Smearing bounds for a quantum plasma of two species

Point charges Z fill space on a rigid background of charge density −3/(4πr_s³), with Coulomb forces, in Hartree units. We bound the ground-state energy per particle, ε, at r_s = 0.15, 0.8, 6 and 10.

Species | Fixed share | Z | Mass | Statistics
A | 0.2 | 1 | 1 | Fermi, four flavours
B | 0.8 | 3 | 2 | Bose

Bounds are rounded outwards (lower ones down, upper ones up), and each species' trial energy is rounded up. Gaps come from the printed numbers.

Following Lieb and Narnhofer, smear each charge over a radius R, with a share Q(y) of it within yR. By Newton's theorem that lowers the repulsion, and with the self-energies Z²α/R added the electrostatic energy is positive. Here α = (1 + ∫₀¹Q²/y² dy)/2. The background costs ZβR²/(2r_s³) more, with β = ∫₀¹y² dQ. The best R = r_s∛(Zα/β) bounds the potential energy by −cZ^(5/3)/r_s, where c = (3/2)∛(α²β).

(a) The density ∝ (1 − y)²/y² has Q = 3y − 3y² + y³, so Q²/y² = 9 − 18y + 15y² − 6y³ + y⁴. Then 2α = 1 + 9 − 9 + 5 − 3/2 + 1/5 = 47/10, and β = 1 − 3/2 + 3/5 = 1/10. So ∛(α/β) = 2.864 and c ≤ 1.2307.

(b) The density ∝ y(1 + 2y³)(1 − y²) has Q = (63/37)y⁴ − (42/37)y⁶ + (72/37)y⁷ − (56/37)y⁹, so Q²/y² = (3969/1369)y⁶ − (5292/1369)y⁸ + (9072/1369)y⁹ + (1764/1369)y¹⁰ − (13104/1369)y¹¹ + (5184/1369)y¹² + (4704/1369)y¹³ − (8064/1369)y¹⁴ + (3136/1369)y¹⁶. Then 2α = 1 + 567/1369 − 588/1369 + 4536/6845 + 1764/15059 − 1092/1369 + 5184/17797 + 336/1369 − 2688/6845 + 3136/23273 = 20726748/16640195, and β = 42/37 − 63/74 + 56/37 − 504/407 = 455/814. So ∛(α/β) = 1.037 and c ≤ 0.9012.

(c) The density ∝ y³(1 + y²)(1 − y⁴) has Q = (20/13)y⁶ + (15/13)y⁸ − (12/13)y¹⁰ − (10/13)y¹², so Q²/y² = (400/169)y¹⁰ + (600/169)y¹² − (255/169)y¹⁴ − (760/169)y¹⁶ − (12/13)y¹⁸ + (240/169)y²⁰ + (100/169)y²². Then 2α = 1 + 400/1859 + 600/2197 − 17/169 − 760/2873 − 12/247 + 80/1183 + 100/3887 = 1467783552/1256756501, and β = 15/13 + 12/13 − 10/13 − 60/91 = 59/91. So ∛(α/β) = 0.9657 and c ≤ 0.9071.

The uniform ball has α = β = 3/5 and c = 9/10, the best of these. Here ⟨Z^(5/3)⟩ = 0.2 + 0.8 × 6.2403 = 5.1922, which one radius for all would raise to ∛(⟨Z²⟩²⟨Z⟩) = ∛(7.4² × 2.6) = 5.2217. Ideal Fermi seas bound the kinetic energy by (0.2 × 0.12590)/r_s² = 0.025180/r_s². From above, fermions take the best of a Fermi sea, a polarized one and a polarized determinant of Gaussians on a bcc lattice while bosons take a Bogoliubov state or a bcc crystal of Gaussians. The species are either mixed but independent, or apart in neutral domains, and the table has each one's energy per particle.

r_s | 0.15 | 0.8 | 6 | 10
ε ≥, uniform balls of one radius | −30.22 | −5.836 | −0.7826 | −0.4698
ε ≥, (a) | −41.49 | −7.949 | −1.0644 | −0.6388
ε ≥, (b) | −30.08 | −5.810 | −0.7792 | −0.4677
ε ≥, (c) | −30.28 | −5.848 | −0.7843 | −0.4708
ε ≥, uniform balls with R ∝ ∛Z | −30.04 | −5.802 | −0.7782 | −0.4671
A mixed | 4.57 (sea) | 0.004 (sea) | −0.0353 (crystal) | −0.0249 (crystal)
B mixed | −13.38 (Bogoliubov) | −4.339 (crystal) | −0.7867 (crystal) | −0.4885 (crystal)
ε ≤, mixed | −9.79 | −3.470 | −0.6364 | −0.3957
A apart | 28.52 (sea) | 0.634 (sea) | −0.0474 (polarized) | −0.0425 (crystal)
B apart | −13.72 (Bogoliubov) | −4.422 (crystal) | −0.8063 (crystal) | −0.5009 (crystal)
ε ≤, apart | −5.27 | −3.410 | −0.6545 | −0.4092
best gap/(0.9⟨Z^(5/3)⟩/r_s) | 65% | 40% | 16% | 12%